Cluster expansion of a lattice gas on the stretched triangular lattice: how to share the energy among clusters

The infinite stretched triangular lattice consists of the integer points (x, y) with x + y even, with metric R² = x² + 5y². Each site has an occupation n = 0 or 1, and H = Σ V nᵢnⱼ + Σ W nᵢnⱼnₖ − Σ μ nᵢ, counting each pair once, with couplings labelled by symmetry class. W acts on every image of the triangle (0,0), (2,0), (1,1) (2 per site).

class | R² | example | pairs per site
1 | 4 | (0,0) to (2,0) | 1
2 | 6 | (0,0) to (1,1) | 2

Bound the ground-state energy per site, E₀, for (V₁, V₂, W, μ) = (3, −2, 1, 1), (8, 6, −1, 12) and (5, 4, 2, 24).

With spatial averages θ = ⟨n⟩, P = ⟨nᵢnⱼ⟩ and T = ⟨nᵢnⱼnₖ⟩, the energy per site is E = V₁P₁ + 2V₂P₂ + 2WT − μθ. If a cluster's energy ε averages to E over its symmetry images, then E₀ ≥ min ε. Equal shares divide each coefficient by the number of such terms in the cluster. Optimized shares, from a linear program, move weight between terms that are congruent under the lattice's symmetries. Consistent marginals also allow differences of congruent products that are not in H, which average to zero too. Every bound is checked exactly on all states. The clusters need not be nested, and a site's letter also stands for its value.

sites | cluster | terms in θ, P₁, P₂, T | states up to symmetry
4 | a (1,−1), b (0,0), c (2,0), d (1,1) | 4, 1, 4, 2 | 9
5 | a (−2,0), b (0,0), c (2,0), d (−1,1), e (1,1) | 5, 3, 4, 3 | 20
7 | a (0,0), b (2,0), c (−1,1), d (1,1), e (3,1), f (0,2), g (2,2) | 7, 4, 8, 6 | 48
10 | a (−2,0), b (0,0), c (2,0), d (−3,1), e (−1,1), f (1,1), g (3,1), k (−2,2), l (0,2), m (2,2) | 10, 7, 12, 10 | 312
11 | a (−2,0), b (0,0), c (2,0), d (4,0), e (−1,1), f (1,1), g (3,1), k (−2,2), l (0,2), m (2,2), o (4,2) | 11, 8, 12, 10 | 576

The 4-site cluster can be checked by hand. The table below lists its states up to symmetry, with their sums of the terms in θ, P₁, P₂, T, and their energies.
For (3, −2, 1, 1), equal shares for (θ, P₁, P₂, T) are (−1/4, 3, −1, 1), which gives ε₁ ≥ −11/4. Adding (5/4)(a + d) − (5/4)(b + c), which averages to 0, gives ε₁′ ≥ −3/2.
For (8, 6, −1, 12), equal shares are (−3, 8, 3, −1), which gives ε₂ ≥ −6. Adding (a + d) − (b + c), which averages to 0, gives ε₂′ ≥ −4.
For (5, 4, 2, 24), equal shares are (−6, 5, 2, 2), which gives ε₃ ≥ −14. Adding (7/3)(a + d) − (7/3)(b + c), which averages to 0, gives ε₃′ ≥ −35/3.

abcd | sums of its terms | 4ε₁ | 2ε₁′ | ε₂ | ε₂′ | ε₃ | 3ε₃′
0000 | 0, 0, 0, 0 | 0 | 0 | 0 | 0 | 0 | 0
0001 | 1, 0, 0, 0 | −1 | 2 | −3 | −2 | −6 | −11
0010 | 1, 0, 0, 0 | −1 | −3 | −3 | −4 | −6 | −25
0011 | 2, 0, 1, 0 | −6 | −3 | −3 | −3 | −10 | −30
0110 | 2, 1, 0, 0 | 10 | 0 | 2 | 0 | −7 | −35
0111 | 3, 1, 2, 1 | 5 | 0 | 4 | 3 | −7 | −28
1001 | 2, 0, 0, 0 | −2 | 4 | −6 | −4 | −12 | −22
1011 | 3, 0, 2, 0 | −11 | −3 | −3 | −2 | −14 | −35
1111 | 4, 1, 4, 2 | 0 | 0 | 6 | 6 | −7 | −21

For (3, −2, 1, 1), take particles only where x − y ≡ 0 mod 4 (2-site cell). Its moments (θ, P₁, P₂, T) are (1/2, 0, 1/4, 0), so E₀ ≤ −3/2. The table gives a lowest state of each cluster under equal shares, and its lower bounds. Gaps, in brackets, are relative to the ordering energy (a uniformly random configuration’s energy minus this one’s), −1/2 + 3/2 = 1. Consistent marginals gain nothing over optimized shares on these clusters.

sites | lowest state | equal | optimized
4 | 1011 | −11/4 (125%) | −3/2
5 | 10111 | −9/5 (30%) | −3/2
7 | 0110101 | −11/7 (7.1%) | −3/2
10 | 1010101101 | −29/15 (43%) | −3/2
11 | 01011010101 | −62/33 (38%) | −3/2

So E₀ = −3/2. On 4 sites equal shares pick 1011, which, averaged over the cluster's symmetries, gives ⟨b⟩ = 1/2 but ⟨a⟩ = 1, although these are congruent.

For (8, 6, −1, 12), take particles only where x ≡ 0 mod 3 (3-site cell). Its moments are (1/3, 0, 0, 0), so E₀ ≤ −4. Gaps, in brackets, are relative to the ordering energy, −5/4 + 4 = 11/4. Consistent marginals gain nothing over optimized shares on these clusters.

sites | lowest state | equal | optimized
4 | 1001 | −6 (73%) | −4
5 | 00110 | −24/5 (29%) | −4
7 | 0110001 | −36/7 (42%) | −4
10 | 0101001010 | −24/5 (29%) | −4
11 | 10010101001 | −60/11 (53%) | −4

So E₀ = −4.

For (5, 4, 2, 24), take vacancies only where x ≡ 0 mod 3 (3-site cell). Its moments are (2/3, 1/3, 1/3, 0), so E₀ ≤ −35/3. Gaps, in brackets, are relative to the ordering energy, −33/4 + 35/3 = 41/12. Consistent marginals gain nothing over optimized shares on these clusters.

sites | lowest state | equal | optimized
4 | 1011 | −14 (68%) | −35/3
5 | 10111 | −203/15 (55%) | −35/3
7 | 1110111 | −197/14 (70%) | −35/3
10 | 1111001111 | −1436/105 (59%) | −35/3
11 | 11110001111 | −603/44 (60%) | −35/3

So E₀ = −35/3.

The linear programs for the two largest clusters took 0.1 s on 10 sites and 0.3 s on 11 sites.